Bound states of a network with six attractive vertices and two leads

The wires are AB, BC, BD, DG, EF, FG, FI, IK, JL of length 1; CE, FH, HJ, KL of length 2. Half-infinite leads start at B and E. A continuous ψ has the energy ∫ψ′² + Σαψ(vertex)², with α = −3 at G, H, J and L; α = −2 at A and D; α = 0 at B, E and F; α = 2 at C, I and K. Count the levels λ = −κ² below the continuum, and bound them.

Bounds on λ and κ are rounded outwards (lower ones down, upper ones up), and for the supersolution κ coth κℓ is rounded down and κ/sinh κℓ up. Percentages and factors come from the printed bounds, and are rounded up.

For given vertex values, named after the vertices, the least energy is approached with ψ linear on the wires and nearly constant on the leads:

−A² + 3B² + 7C²/2 + 3E²/2 + 7F²/2 − G² − 2H² + 4I² − 3J²/2 + 7K²/2 − 3L²/2 − 2AB − 2BC − 2BD − CE − 2DG − 2EF − 2FG − FH − 2FI − HJ − 2IK − 2JL − KL
= −(A + B)² + 4(B − C/4 − D/4)² + (13/4)(C − D/13 − 2E/13)² − (7/26)(D + E/7 + 26G/7)² + (10/7)(E − 7F/10 + G/10)² + (27/10)(G − F/3)² + (5/2)(F − H/5 − 2I/5)² − (21/10)(H + 2I/21 + 5J/21)² + (76/21)(I + J/76 − 21K/76)² − (105/76)(J − K/105 + 76L/105)² + (677/210)(K − 107L/677)² − (580/677)L².

With five negative squares, there are exactly five negative levels.

Cutting every wire at its midpoint lowers all levels, and forcing ψ = 0 at a vertex's neighbours raises the lowest. Either way, each attractive vertex is left at the centre of a star, whose κ solves one equation.

vertex | cut star | pinned star
A | κ[tanh(κ/2)] = 2, κ ≤ 2.4 | κ[coth(κ)] = 2, κ ≥ 1.91
D | κ[2 tanh(κ/2)] = 2, κ ≤ 1.544 | unbound: Σ1/ℓ = 2 ≥ 2
G | κ[2 tanh(κ/2)] = 3, κ ≤ 1.981 | κ[2 coth(κ)] = 3, κ ≥ 1.28
H | κ[2 tanh(κ)] = 3, κ ≤ 1.622 | κ[2 coth(2κ)] = 3, κ ≥ 1.49
J, L | κ[tanh(κ/2) + tanh(κ)] = 3, κ ≤ 1.803 | κ[coth(κ) + coth(2κ)] = 3, κ ≥ 1.4

So −5.76 ≤ λ₁ ≤ −3.64.

For given vertex values, the least energy plus κ²∫ψ² is a quadratic form. Its matrix Q has the diagonal α + κ×(leads) + Σκ coth κℓ and the off-diagonals −κ/sinh κℓ. At κ = 1.97, (κ coth κℓ, κ/sinh κℓ) is (2.048, 0.561) for ℓ = 1; (1.971, 0.077) for ℓ = 2. Rounded down and applied to (24, 2, 1, 2, 1, 1, 2, 1, 1, 1, 1, 1), Q gives

A: 0.048×24 − 0.561×2 = 0.03
B: 8.114×2 − 0.561×(24 + 1 + 2) = 1.081
C: 6.019×1 − 0.561×2 − 0.077×1 = 4.82
D: 2.096×2 − 0.561×(2 + 2) = 1.948
E: 5.989×1 − 0.077×1 − 0.561×1 = 5.351
F: 8.115×1 − 0.561×(1 + 2 + 1) − 0.077×1 = 5.794
G: 1.096×2 − 0.561×(2 + 1) = 0.509
H: 0.942×1 − 0.077×(1 + 1) = 0.788
I: 6.096×1 − 0.561×(1 + 1) = 4.974
J: 1.019×1 − 0.077×1 − 0.561×1 = 0.381
K: 6.019×1 − 0.561×1 − 0.077×1 = 5.381
L: 1.019×1 − 0.561×1 − 0.077×1 = 0.381

Such a positive vector with no negative row (a supersolution) makes Q positive semidefinite, so λ₁ ≥ −3.8809. In general Q has one negative pivot for each level below −κ². Take the pivots from A to L.

At κ = 1.962 they are 0.041, 0.382, 5.18, 1.12, 5.97, 8.03, 0.760, 0.926, 6.04, 0.998, 5.95, 0.686, and at 1.961 the negative one is D's −0.050, so −3.8495 ≤ λ₁ ≤ −3.8455.
At κ = 1.763 they are −0.130, 10.4, 5.60, 1.70, 5.40, 7.30, 0.458, 0.530, 5.68, 0.616, 5.57, 0.0032, and at 1.762 the negative ones are A's −0.13 and L's −0.0013, so −3.1082 ≤ λ₂ ≤ −3.1046.
At κ = 1.566 they are −0.291, 8.30, 5.22, 1.36, 4.84, 6.60, 0.0030, 0.074, 2.03, −0.178, 5.32, 2.82, and at 1.565 the negative ones are A's −0.29, H's −0.21 and L's −1.6, so −2.4524 ≤ λ₃ ≤ −2.4492.
At κ = 1.49 they are −0.351, 7.87, 5.08, 1.23, 4.63, 6.34, −0.186, −0.0067, 5.27, 3.59, 5.05, 0.0035, and at 1.489 the negative ones are A's −0.35, G's −0.19, H's −0.0086 and L's −0.037, so −2.2201 ≤ λ₄ ≤ −2.2171.
At κ = 0.796 they are −0.797, 5.42, 3.92, 0.250, 2.83, 4.19, −4.05, −1.30, 4.22, −0.844, 3.88, 0.00033, and at 0.795 the negative ones are A's −0.80, G's −4.1, H's −1.3, J's −0.85 and L's −0.0019, so −0.6337 ≤ λ₅ ≤ −0.6320.

Against those upper bounds, κ² of the deepest cut stars overstates the binding energies by at most 50%, 27%, 33%, 47% and a factor of 4.2, and the supersolution, with κ set just above the numerical ground state's, overstates the first by at most 0.93%.